Where Temple's bound loses for ¹Ag, ³B₂u and ¹B₂u in He₂H₂⁴⁺ (75° rhombus, R = 1.5 bohr)

Two electrons move in the continuum around fixed nuclei: H(1), He(1), H(2) and He(2) go round a rhombus of side R, whose angle at H(1) is 75°, where R = 1.5. In atomic units Ĥ = h₁ + h₂ + 1/r₁₂, with h = −∇²/2 − 1/r_H(1) − 2/r_He(1) − 1/r_H(2) − 2/r_He(2). Energies omit the nuclear repulsion, 4·2/1.5 + 4/1.826 + 1/2.38 ≈ 7.944. The point group is D2h, with H(1) at (1.19, 0, 0), He(1) at (0, 0.91, 0), H(2) at (−1.19, 0, 0) and He(2) at (0, −0.91, 0). In each of the sectors ¹Ag (totally symmetric), ³B₂u (transforming like y) and ¹B₂u, the levels are E₀ ≤ E₁ ≤ …, with each multiplet counted once. How is a trial function's residual spread over kinetic energy, and what does weighting it gain?

Bounds are rounded outwards (lower ones and ρ down, upper ones up), and gaps and percentages come from the printed numbers. Gaps, w and w·m are rounded up, and shares of ‖r‖² down.

Certified lower bounds on the levels of h include −4.791 (1ag), −4.089 (1b₂u), −2.528 (2ag) and −1.763 (2b₂u). Their sums bound the levels of Ĥ, as the repulsion is positive. Bazley's projection, 1/r₁₂ ≥ (Q r₁₂ Q)⁻¹ with Q spanned by the pairs of 38 orbitals, restores part of it:

sector | some low configurations without repulsion | Bazley's E₀ ≥ | Bazley's E₁ ≥
¹Ag | (1ag)² −9.582, (1b₂u)² −8.178, 1ag 2ag −7.319 | −8.748 | −7.332
³B₂u | 1ag 1b₂u −8.880, 1b₂u 2ag −6.617, 1ag 2b₂u −6.554 | −8.297 | −6.146
¹B₂u | 1ag 1b₂u −8.880, 1b₂u 2ag −6.617, 1ag 2b₂u −6.554 | −7.794 | −6.139

For a normalized ψ of K symmetrized correlated Gaussians, λ = ⟨Ĥ⟩ is an upper bound and r = (Ĥ − λ)ψ is the residual. If λ < ρ ≤ E₁, then (Ĥ − E₀)(Ĥ − ρ) ≥ 0, which gives Temple's E₀ ≥ λ − ‖r‖²/(ρ − λ). Even with half its kinetic energy, h is certified to stay above −7.1. So with T the electrons' kinetic energy and any s > 0, Ĥ + c ≥ (T + s)/2 for c = 14.2 + s/2. Dividing the product by Ĥ + c discounts the residual's short wavelengths, and gives the weighted bound E₀ ≥ λ − μ(ρ + c)/(ρ − λ) for a certified μ ≥ 2⟨r|(T + s)⁻¹|r⟩. Both norms are rounded up far enough to cover the rounding of λ.

Both norms come from m(t) = ⟨r|exp(−tT)|r⟩, in which kinetic energies above about 1/t are damped: ‖r‖² = m(0), and μ must be at least 2∫exp(−st)m(t)dt over t > 0. That integrand is convex, so trapezoids overestimate it, and any μ ≥ Σ w·m will do. The weight w is exp(−st) times the lengths of the intervals beside t, with 2/s for the unbounded one. Each sector's first table has m for several bases, and that sum for the largest, all rounded up. Its second compares some smaller bases' gaps with their error, estimated by the height δ of their λ above the best one.

¹Ag has ρ = −7.332, s = 2 and c = 15.2:

t | m, K = 16 | m, K = 64 | m, K = 256 | w | w·m
0 | 2.02 | 0.354 | 0.0648 | 1.00×10⁻⁶ | 6.48×10⁻⁸
1×10⁻⁶ | not computed | not computed | 0.00527 | 5.00×10⁻⁶ | 2.64×10⁻⁸
5×10⁻⁶ | not computed | not computed | 0.00164 | 1.90×10⁻⁵ | 3.12×10⁻⁸
2×10⁻⁵ | not computed | 0.0550 | 0.000630 | 9.50×10⁻⁵ | 5.99×10⁻⁸
0.0001 | not computed | 0.0199 | 0.000208 | 0.000480 | 9.99×10⁻⁸
0.0005 | 0.377 | 0.00566 | 7.73×10⁻⁵ | 0.00190 | 1.47×10⁻⁷
0.002 | 0.159 | 0.00199 | 3.37×10⁻⁵ | 0.00947 | 3.20×10⁻⁷
0.01 | 0.0486 | 0.000624 | 1.03×10⁻⁵ | 0.0471 | 4.86×10⁻⁷
0.05 | 0.00944 | 0.000135 | 1.73×10⁻⁶ | 0.172 | 2.98×10⁻⁷
0.2 | 0.00166 | 1.68×10⁻⁵ | 1.73×10⁻⁷ | 0.637 | 1.11×10⁻⁷
1 | 0.000116 | 8.86×10⁻⁷ | 5.27×10⁻⁹ | 0.244 | 1.29×10⁻⁹

The sum is at most 1.65×10⁻⁶. With μ = 1.65×10⁻⁶ and λ = −8.71707313 the gap is 1.65×10⁻⁶·7.868/1.38507313 ≤ 0.00000938, against Temple's 0.0648/1.38507313 ≤ 0.0468. So E₀ ∈ [−8.71708251, −8.71707313].

K | λ | δ | ‖r‖² | μ | Temple gap/δ | weighted gap/δ
4 | −8.663 | 0.0541 | 5.36 | 0.117 | 74 | 13
8 | −8.701 | 0.0161 | 3.60 | 0.0345 | 163 | 12
16 | −8.7138 | 0.00327 | 2.02 | 0.00825 | 447 | 14
32 | −8.71664 | 0.000433 | 0.935 | 0.00117 | 1560 | 15
64 | −8.717031 | 4.21×10⁻⁵ | 0.354 | 0.000116 | 6071 | 16

³B₂u has ρ = −6.146, s = 5 and c = 16.7:

t | m, K = 16 | m, K = 64 | m, K = 256 | w | w·m
0 | 1.69 | 0.272 | 0.0642 | 1.00×10⁻⁶ | 6.42×10⁻⁸
1×10⁻⁶ | not computed | not computed | 0.00228 | 5.00×10⁻⁶ | 1.14×10⁻⁸
5×10⁻⁶ | not computed | not computed | 0.000647 | 1.90×10⁻⁵ | 1.23×10⁻⁸
2×10⁻⁵ | not computed | 0.0199 | 0.000250 | 9.50×10⁻⁵ | 2.38×10⁻⁸
0.0001 | 0.457 | 0.00719 | 8.87×10⁻⁵ | 0.000480 | 4.26×10⁻⁸
0.0005 | 0.164 | 0.00216 | 3.75×10⁻⁵ | 0.00190 | 7.13×10⁻⁸
0.002 | 0.0749 | 0.000769 | 1.67×10⁻⁵ | 0.00941 | 1.58×10⁻⁷
0.01 | 0.0210 | 0.000224 | 5.15×10⁻⁶ | 0.0457 | 2.36×10⁻⁷
0.05 | 0.00359 | 4.73×10⁻⁵ | 9.49×10⁻⁷ | 0.148 | 1.41×10⁻⁷
0.2 | 0.000582 | 6.53×10⁻⁶ | 1.18×10⁻⁷ | 0.203 | 2.40×10⁻⁸

The sum is at most 7.85×10⁻⁷. With μ = 7.85×10⁻⁷ and λ = −8.28975431 the gap is 7.85×10⁻⁷·10.554/2.14375431 ≤ 0.00000387, against Temple's 0.0642/2.14375431 ≤ 0.0300. So E₀ ∈ [−8.28975818, −8.28975431].

K | λ | δ | ‖r‖² | μ | Temple gap/δ | weighted gap/δ
4 | −8.259 | 0.0308 | 5.68 | 0.0519 | 87 | 8.4
8 | −8.2820 | 0.00775 | 2.59 | 0.0137 | 156 | 8.7
16 | −8.2883 | 0.00145 | 1.69 | 0.00303 | 544 | 10
32 | −8.28958 | 0.000174 | 0.682 | 0.000385 | 1829 | 11
64 | −8.289739 | 1.53×10⁻⁵ | 0.272 | 4.08×10⁻⁵ | 8293 | 13

¹B₂u has ρ = −6.139, s = 5 and c = 16.7:

t | m, K = 16 | m, K = 64 | m, K = 256 | w | w·m
0 | 2.03 | 0.315 | 0.0649 | 1.00×10⁻⁶ | 6.49×10⁻⁸
1×10⁻⁶ | not computed | not computed | 0.00508 | 5.00×10⁻⁶ | 2.54×10⁻⁸
5×10⁻⁶ | not computed | not computed | 0.00149 | 1.90×10⁻⁵ | 2.84×10⁻⁸
2×10⁻⁵ | not computed | 0.0472 | 0.000526 | 9.50×10⁻⁵ | 5.00×10⁻⁸
0.0001 | 0.891 | 0.0208 | 0.000182 | 0.000480 | 8.74×10⁻⁸
0.0005 | 0.360 | 0.00618 | 6.91×10⁻⁵ | 0.00190 | 1.32×10⁻⁷
0.002 | 0.158 | 0.00235 | 3.00×10⁻⁵ | 0.00941 | 2.83×10⁻⁷
0.01 | 0.0432 | 0.000675 | 1.03×10⁻⁵ | 0.0457 | 4.71×10⁻⁷
0.05 | 0.00815 | 0.000137 | 2.27×10⁻⁶ | 0.148 | 3.36×10⁻⁷
0.2 | 0.00139 | 1.92×10⁻⁵ | 2.81×10⁻⁷ | 0.203 | 5.71×10⁻⁸

The sum is at most 1.54×10⁻⁶. With μ = 1.54×10⁻⁶ and λ = −7.7187164 the gap is 1.54×10⁻⁶·10.561/1.5797164 ≤ 0.0000103, against Temple's 0.0649/1.5797164 ≤ 0.0411. So E₀ ∈ [−7.7187267, −7.7187164].

K | λ | δ | ‖r‖² | μ | Temple gap/δ | weighted gap/δ
4 | −7.671 | 0.0477 | 5.55 | 0.0797 | 76 | 12
8 | −7.702 | 0.0167 | 3.65 | 0.0289 | 140 | 12
16 | −7.7156 | 0.00312 | 2.03 | 0.00627 | 413 | 13
32 | −7.71824 | 0.000476 | 0.973 | 0.00106 | 1294 | 15
64 | −7.718671 | 4.54×10⁻⁵ | 0.315 | 0.000110 | 4392 | 16

At most 2.72 m(t) of ‖r‖² can lie at kinetic energies T < 1/t, so the rest lies higher. That share is shown for the largest basis, using a lower bound on its ‖r‖². The table also gives the factors by which the error and the two norms fall as K grows, and the enclosure's width relative to the ionization energy (the ion's ground energy, from a separate trial function, less this level's upper bound: −4.790 + 8.717 = 3.927 for ¹Ag, −4.790 + 8.289 = 3.499 for ³B₂u, −4.790 + 7.718 = 2.928 for ¹B₂u).

sector | share of ‖r‖² | K | δ falls by | μ by | ‖r‖² by | width | seconds for the largest basis
¹Ag | 1 − 2.72·0.00527/0.0644 ≥ 77% at T > 1000000 | 16 → 64 | 78 | 71 | 5.7 | 0.00024% | 110
³B₂u | 1 − 2.72·0.00228/0.0640 ≥ 90% at T > 1000000 | 16 → 64 | 95 | 74 | 6.2 | 0.00011% | 110
¹B₂u | 1 − 2.72·0.00508/0.0647 ≥ 78% at T > 1000000 | 16 → 64 | 69 | 57 | 6.4 | 0.00035% | 100